The ground-state spin of Fe₁₂ as a triangulated polyhedron with 12 vertices

All 12 sites are Fe³⁺ (s = 5/2). H = Σ J Sᵢ·Sⱼ over 30 bonds (model values, cm⁻¹):
J = 20 on the path 1–2–…–12, 1–4, 1–7, 2–4, 2–5, 2–6, 2–7, 3–5, 4–7, 4–8, 5–8, 5–11, 6–10, 6–11, 6–12, 7–10, 8–10, 8–11, 9–11, 10–12
Without diagonalizing, which total spin from 0 to 30 has the least energy E(S)? M is the total Sᶻ.

Bounds, including those in the coupled state's steps, are rounded outwards (lower ones down, upper ones up). Differences and the percentage come from the printed bounds.

Lieb–Mattis fails on the loop 1–2–4–1, with its 3 antiferromagnetic bonds. A best collinear state turns 2, 4, 6, 8, 10 down and frustrates 10 bonds, for an energy −3750 + 2×1250 = −1250 and |M| = 5. Others tie with it at |M| = 0 and 10.

S(A) sums the spins on the sites A, and a ⊗ b → c gives the sizes of two spins and of their sum. In a coupled state Sᵢ acts as gᵢS(A) (projection theorem), with g = 1 at first. Joining A to B adds the energy K times the product S(A)·S(B), where K = Σ J gᵢgⱼ over the bonds between them:
  Align S(1,3,6) to 15/2: g = 1/3.
  Align S(4,10,11) to 15/2: g = 1/3, inner bonds 20×6.25 = 125.
  Align S(5,7,9,12) to 10: g = 1/4.
  S(1,3,6) with S₂, 15/2 ⊗ 5/2 → 5: product (30 − 63.75 − 8.75)/2 = −21.25, K = 3×20×(1/3) = 20, energy −425; g scales by (63.75 − 21.25)/30 = 17/12 and −5/12.
  S(1,2,3,6) with S₈, 5 ⊗ 5/2 → 15/2: product (63.75 − 30 − 8.75)/2 = 12.5, K = 0, energy 0; g scales by (30 + 12.5)/63.75 = 2/3 and 1/3.
  S(1,2,3,6,8) with S(5,7,9,12), 15/2 ⊗ 10 → 19/2: product (99.75 − 63.75 − 110)/2 = −37, K = 5×20×(1/4)×(17/54) + 2×20×(−5/18)×(1/4) + 3×20×(1/4)×(1/3) = 545/54, energy −20165/54; g scales by (63.75 − 37)/99.75 = 107/399 and 292/399.
  S(1,2,3,5…9,12) with S(4,10,11), 19/2 ⊗ 15/2 → 2: product (6 − 99.75 − 63.75)/2 = −78.75, K = 4×20×(1819/21546)×(1/3) + 20×(−535/7182)×(1/3) + 8×20×(73/399)×(1/3) + 3×20×(107/1197)×(1/3) > 13.3002, energy < −1047.39.
So min E ≤ 125 − 425 − 20165/54 − 1047.39 < −1720.8, with S = 2. A matrix-product state certifies E(3) ≤ −1863.5. Any sector with a lower bound above that is out.

Split H − 160M into solvable pieces and their symmetry images, whose minima add up to a lower bound. M′ is a piece's own M:
  10 S₁·S₇ − 30M′ is least at 5/2 ⊗ 5/2 → 2: 10×(−5.75) − 30×2 = −117.5; likewise S₃·S₅, S₆·S₁₂ and S₈·S₉
  10 S₂·S(1,3) − 50M′ is least at 5/2 ⊗ 5 → 9/2: 10×(−7) − 50×(9/2) = −295; likewise S₄·S(1,3), S₁₀·S(9,12) and S₁₁·S(9,12)
  5 S(2,5,6)² − 25M′ is least at spin 3/2: 5×3.75 − 25×(3/2) = −18.75 [8 images]
  5 S(1,2,4,7)² − 30M′ is least at spin 2: 5×6 − 30×2 = −30; likewise S(2,3,4,5)², S(6,10,11,12)² and S(8,9,10,11)²
Bonds in several pieces get their full J: 2×10 = 20 on 1–2, 1–7, 2–4, 2–5, 2–6, 5–6 (and bonds equivalent by symmetry). The pieces' fields total 2×50 + 2×30 = 160 on 1, 3, 9, 12; 50 + 2×30 + 2×25 = 160 on 2, 4, 10, 11; 2×30 + 4×25 = 160 on 5, 6, 7, 8. Subtract the squares' s(s+1) terms, 1750. The sum is −4×117.5 − 4×295 − 8×18.75 − 4×30 − 1750 = −3670, so at M = S, E(S) ≥ −3670 + 160S. That reaches −1863.5 at S ≈ 11.29, and excludes S ≥ 12.

A moment bound minimizes ⟨H⟩ requiring only ⟨O†O⟩ ≥ 0 for spin polynomials O of a given degree (at degree 3, scalars and vectors on connected sites), and that S² acts as S(S+1) in the moments used. Optimality adds two facts about a sector's lowest state: ⟨[H, Sᵢ·Sⱼ×Sₖ]⟩ = 0, and ⟨[O, [H, O]]⟩ ≥ 0 for O = Σ c Sᵢ·Sⱼ. Certified bounds on E(S) (costs are for S = 3), with a dash where one wasn't run:
S | multiplets | degree 1 (15 moments, <0.1 s) ≥ | degree 2 (360, 0.4 s) ≥ | + optimality (360, 0.7 s) ≥ | + degree 3 (3598, 24 s) ≥ | trial ≤
0 | 1,949,156 | −2206.5 | −1862.9 | – | – | –
1 | 5,696,691 | −2244.3 | −1880.4 | −1874.8 | −1856.7 | –
2 | 9,010,561 | −2261.0 | −1889.7 | −1884.4 | −1866.4 | −1862.6
3 | 1.2×10⁷ | −2267.5 | −1890.1 | −1884.8 | −1867.0 | −1863.5
4 | 1.3×10⁷ | −2263.2 | −1880.0 | −1874.5 | −1857.1 | −1853.9
5 | 1.4×10⁷ | −2246.8 | −1857.0 | – | – | –
6 | 1.5×10⁷ | −2216.5 | −1818.4 | – | – | –
7 | 1.4×10⁷ | −2170.6 | −1762.1 | – | – | –
8 | 1.3×10⁷ | −2107.1 | −1687.2 | – | – | –
9 | 1.1×10⁷ | −2024.6 | −1592.5 | – | – | –
10 | 9,383,451 | −1921.8 | −1476.7 | – | – | –
11 | 7,582,366 | −1797.7 | – | – | – | –
The spins not listed are already excluded.

Degree 1 removes S = 11; degree 2 removes S = 0 and 5 to 10; optimality removes none; degree 3 removes S = 1 and 4. E(3) is enclosed to 3.5 cm⁻¹ (0.19% of 1863.5). The bounds don't decide between S = 2 and 3. The trial energy for S = 2 is 0.9 cm⁻¹ above that for 3, and E(2) is enclosed to 3.8. The collinear 0, 5 and 10 are ruled out.

Uncertified mean ⟨Sᶻᵢ⟩ at M = S = 3 in the last relaxation (trial state in brackets): 1.66 (1.66) on {1,3,9,12}, −1.78 (−1.79) on {2,4,10,11}, 0.87 (0.88) on {5,6,7,8}.